Ground-state phase diagram of the lattice gas on the pyrochlore lattice

The infinite pyrochlore lattice has sites (0,0,0), (1,1,0), (1,0,1), (0,1,1), repeated with periods (2,2,0), (2,0,2) and (0,2,2), with metric R² = x² + y² + z². Each site has an occupation n = 0 or 1, and H = Σ V nᵢnⱼ + Σ Y nᵢnⱼnₖnₗ − Σ μ nᵢ, counting each pair once, with couplings labelled by symmetry class. Y acts on every image of the regular tetrahedron (0,0,0), (1,1,0), (1,0,1), (0,1,1) (1/2 per site).

class | R² | example | pairs per site
1 | 2 | (0,0,0) to (1,1,0) | 3

Bound the ground-state energy per site, E₀, for all real V₁, Y and μ.

With spatial averages θ = ⟨n⟩, P = ⟨nᵢnⱼ⟩ and U = ⟨nᵢnⱼnₖnₗ⟩, the energy per site is E = −μθ + 3V₁P₁ + (1/2)YU. An inequality that holds in every state of a small cluster can be averaged over all the cluster's symmetry images. That makes it a linear constraint on these moments in any configuration, periodic or not. Below, a, b, c, … are the values on a cluster's sites, in order, and brackets give the classes of their pairs.

On the regular tetrahedron a (0,0,0), b (1,1,0), c (1,0,1), d (0,1,1), add these lines, whose means follow the arrows:
  ab + ac + ad + bc + bd + cd → 6P₁
  −6abcd → −6U
Over 2⁴ states the least sum is 0, so L₁ = P₁ − U ≥ 0.
On the sites of L₁, add:
  a + b + c + d → 4θ
  −(ab + ac + ad + bc + bd + cd) → −6P₁
  2abcd → 2U
Over 2⁴ states the least sum is 0, so L₂ = 2θ − 3P₁ + U ≥ 0.
On the sites of L₁, add:
  −(a + b + c + d) → −4θ
  ab + ac + ad + bc + bd + cd → 6P₁
  −3abcd → −3U
Over 2⁴ states the least sum is −1, so L₃ = 1 − 4θ + 6P₁ − 3U ≥ 0.
On the regular tetrahedron a (0,0,0), b (1,1,0), c (1,0,1), d (0,1,1) [all pairs in class 1; abcd in U], L₄ = ⟨a(1−b)(1−c)(1−d) + (1−a)(1−c)(1−d) + (1−a)(1−b)(1−d) + (1−a)(1−b)(1−c)⟩ = 3 − 8θ + 6P₁ − U ≥ 0.

These, with the obvious U ≥ 0, enclose a polytope with 5 vertices. As E is linear, its least value at a vertex bounds E₀ from below.

vertex | k with Lₖ = 0 | θ | P₁ | U | E
I | 1, 2, 3, 4 | 1 | 1 | 1 | (6V₁ + Y − 2μ)/2
II | 2, 4 | 3/4 | 1/2 | 0 | (6V₁ − 3μ)/4
III | 3, 4 | 1/2 | 1/6 | 0 | (V₁ − μ)/2
IV | 1, 3 | 1/4 | 0 | 0 | −μ/4
V | 1, 2 | 0 | 0 | 0 | 0

Periodic structures realize these:
I: the full lattice.
II: vacancies only where x + y + z ≡ 0 mod 4 (4-site cell, space group R-3m).
III: particles only where x ≡ 1 mod 2 (4-site cell, space group Imma).
IV: particles only where x − y + z ≡ 2 mod 4 (4-site cell, space group R-3m).
V: the empty lattice.

As all 5 are realized, the bound is always exact. A realized vertex is a ground state wherever no adjacent vertex (in brackets) is lower:
I: μ ≥ 6V₁ + 2Y (II), μ ≥ 5V₁ + Y (III), 3μ ≥ 12V₁ + 2Y (IV), 2μ ≥ 6V₁ + Y (V).
II: 6V₁ + 2Y ≥ μ (I), μ ≥ 4V₁ (III), μ ≥ 2V₁ (V).
III: 5V₁ + Y ≥ μ (I), 4V₁ ≥ μ (II), μ ≥ 2V₁ (IV).
IV: 12V₁ + 2Y ≥ 3μ (I), 2V₁ ≥ μ (III), μ ≥ 0 (V).
V: 6V₁ + Y ≥ 2μ (I), 2V₁ ≥ μ (II), μ ≤ 0 (IV).

The last table starts from the box in which each moment has its own range, and admits the Lₖ by cluster size. It counts the region's vertices and those that a structure realizes. The searches whose results were kept took 0.02 s, with candidate clusters and inequalities already listed.

inequalities | vertices | realized | relative volume
none | 8 | 2 | 36.0
up to 4 sites | 5 | 5 | 1.00